Linear HHeH³⁺ along a magnetic field of 1.2e9 T

Nuclei of charges 1, 2 and 1 are fixed on the z axis at −0.2, 0 and 0.2, at distances r₁, r₂ and r₃ from the electron. In atomic units the nonrelativistic electron has H = ½(p + A)² − 2500 − 1/r₁ − 2/r₂ − 1/r₃, with A = 2500(−y, x, 0), so B = 5000, and the lowest Landau level is at 0. In the 3D continuum, enclose E, the lowest level with L_z = −3.

Bounds, including those on constants and percentages, are rounded outwards (lower ones down, upper ones up), as are the least and greatest depths. Gaps and percentages come from the printed numbers.

A share 0.01 of p²/2 holds the united charge's level n = 4 at −0.5/0.01, and lowers the Landau level by 10000(1 − √0.99) ≈ 50.1, so E ≥ −101.

The Landau level n costs 5000n. Let Vₙ(z) be the attraction's element between levels 0 and n. A unit charge at the origin has V₀ = 50·[(15 − 18ζ² + 12ζ⁴ − 8ζ⁶)g + 30ζ − 16ζ³ + 8ζ⁵]/48, with ζ = 50·|z| and g = √π exp(ζ²) erfc ζ. That peaks at (5/16)√(2500π) ≤ 27.7, where (Vₙ/V₀)² = 1/16, 9/640 and 5/1024 for n = 1, 2, 3, and falls as 1/|z| − 0.0008/|z|³. On n ≥ 1, a computed matrix norm gives 1/r ≤ 0.43n√B, so the attraction uses at most 4·0.43/√5000 ≤ 0.025 of those levels' cost. Completing the square on them puts E between the lowest levels of the 1D wells V₀ (of all the nuclei) and
  W = V₀ + Y/0.975,  Y = Σ Vₙχₙ over all n ≥ 1.
Freezing z gives χₙ = Vₙ/(5000n), and Schur's test allows the smoothed χₙ = (5000n + ½p_z²)⁻¹Vₙ. The table's Y is summed from unrounded Vₙ.
z | axial attraction | V₀ | V₁ | V₂ | frozen Y | smoothed Y
0 | ∞ | 65.2 | 13.9 | 6.6 | 0.045 | 0.038
0.1 | 33.3 | 31.2 | 0.936 | 0.068 | 1.8e-4 | 1.9e-4
0.2 | ∞ | 40.0 | 7.02 | 3.3 | 0.011 | 0.0097
0.21 | 112 | 38.2 | 6.13 | 2.6 | 0.0084 | 0.0076
0.22 | 61.5 | 35.0 | 4.50 | 1.6 | 0.0044 | 0.0043
0.24 | 35.6 | 28.5 | 2.12 | 0.48 | 9.2e-4 | 0.0010
0.28 | 21.7 | 20.4 | 0.569 | 0.055 | 6.5e-5 | 7.3e-5
0.4 | 11.7 | 11.5 | 0.0606 | 0.0011 | 7.3e-7 | 7.5e-7
1 | 4.08 | 4.08 | 0.00181 | 2.1e-6 | 6.5e-10 | 6.5e-10

The nodes of u″ = −q²u, q² = 2(depth + ε), count the levels below ε. Take ε = −35.9 with the frozen W's greatest depth in each step, and ε = −29.1 with V₀'s least. Start from u′(0) = 0, by symmetry, and carry q and u′/u unrounded.
z | greatest | q | final u′/u | least | q | final u′/u
0 to 0.017 | 65.3 | 7.67 | −1.01 | 59 | 7.73 | −1.02
0.017 to 0.03 | 59.1 | 6.81 | −1.63 | 51.4 | 6.68 | −1.63
0.03 to 0.04 | 51.6 | 5.60 | −1.98 | 46.2 | 5.85 | −2.00
0.04 to 0.06 | 46.4 | 4.58 | −2.50 | 38.6 | 4.36 | −2.48
0.06 to 0.08 | 38.7 | 2.37 | −2.75 | 33.8 | 3.07 | −2.81
0.08 to 0.13 | 34 | 1.95i | −2.96 | 30.1 | 1.41 | −3.38
0.13 to 0.17 | 34.9 | 1.41i | −3.27 | 30.1 | 1.41 | −4.01
0.17 to 0.21 | 40.1 | 2.90 | −4.16 | 34.8 | 3.38 | −5.33
0.21 to 0.24 | 38.3 | 2.19 | −4.91 | 28.5 | 1.10i | −6.30
0.24 to 0.3 | 28.6 | 3.82i | −5.71 | 17.8 | 4.75i | −7.87
Beyond 0.3 the depths 18 and 0 add a node if u′/u < −5.98 and −7.63. With 0 and 1 nodes in z > 0, −35.9 ≤ E ≤ −29.1.

With fine steps, and χ₁ to χ_N smoothed and used in the trial f(z)(|0⟩ + Σχₙ|n⟩):
N | lower | upper | gap/binding | seconds
0 | −32.5358 | −32.5278 | 0.025% | 0.7
1 | −32.5354 | −32.5330 | 0.0074% | 0.7
3 | −32.5354 | −32.5335 | 0.0058% | 0.7
10 | −32.5354 | −32.5335 | 0.0058% | 0.7
Relative gaps use the electron's binding energy at the best upper bound, 32.5335, or about 885 eV. The adiabatic approximation, which keeps V₀ alone, has its level between −32.5294 and −32.5278. So the fine steps account for a gap of at most 0.0050%, and that approximation misses between 0.012% and 0.024% of the binding. The binding energy is overstated 3.1 times by the shared kinetic energy.

The adiabatic state has ⟨V₀⟩ ≈ 38.3 and √⟨z²⟩ ≈ 0.153 (uncertified), and rms distance from the axis √(8/5000) ≈ 0.0400.

At spacing R the nuclei repel with (9/2)/R:
R | E from | to | total from | to
0.05 | −44.132 | −44.128 | 45.868 | 45.872
0.1 | −39.807 | −39.804 | 5.193 | 5.196
0.15 | −35.803 | −35.800 | −5.803 | −5.800
0.2 | −32.536 | −32.533 | −10.036 | −10.033
0.3 | −27.919 | −27.917 | −12.919 | −12.917
0.4 | −25.083 | −25.080 | −13.833 | −13.830
0.8 | −21.160 | −21.157 | −15.535 | −15.532
These points don't bracket a minimum. A lone He⁺ with L_z = −3 has its lowest level between −18.529 and −18.526, below every total here.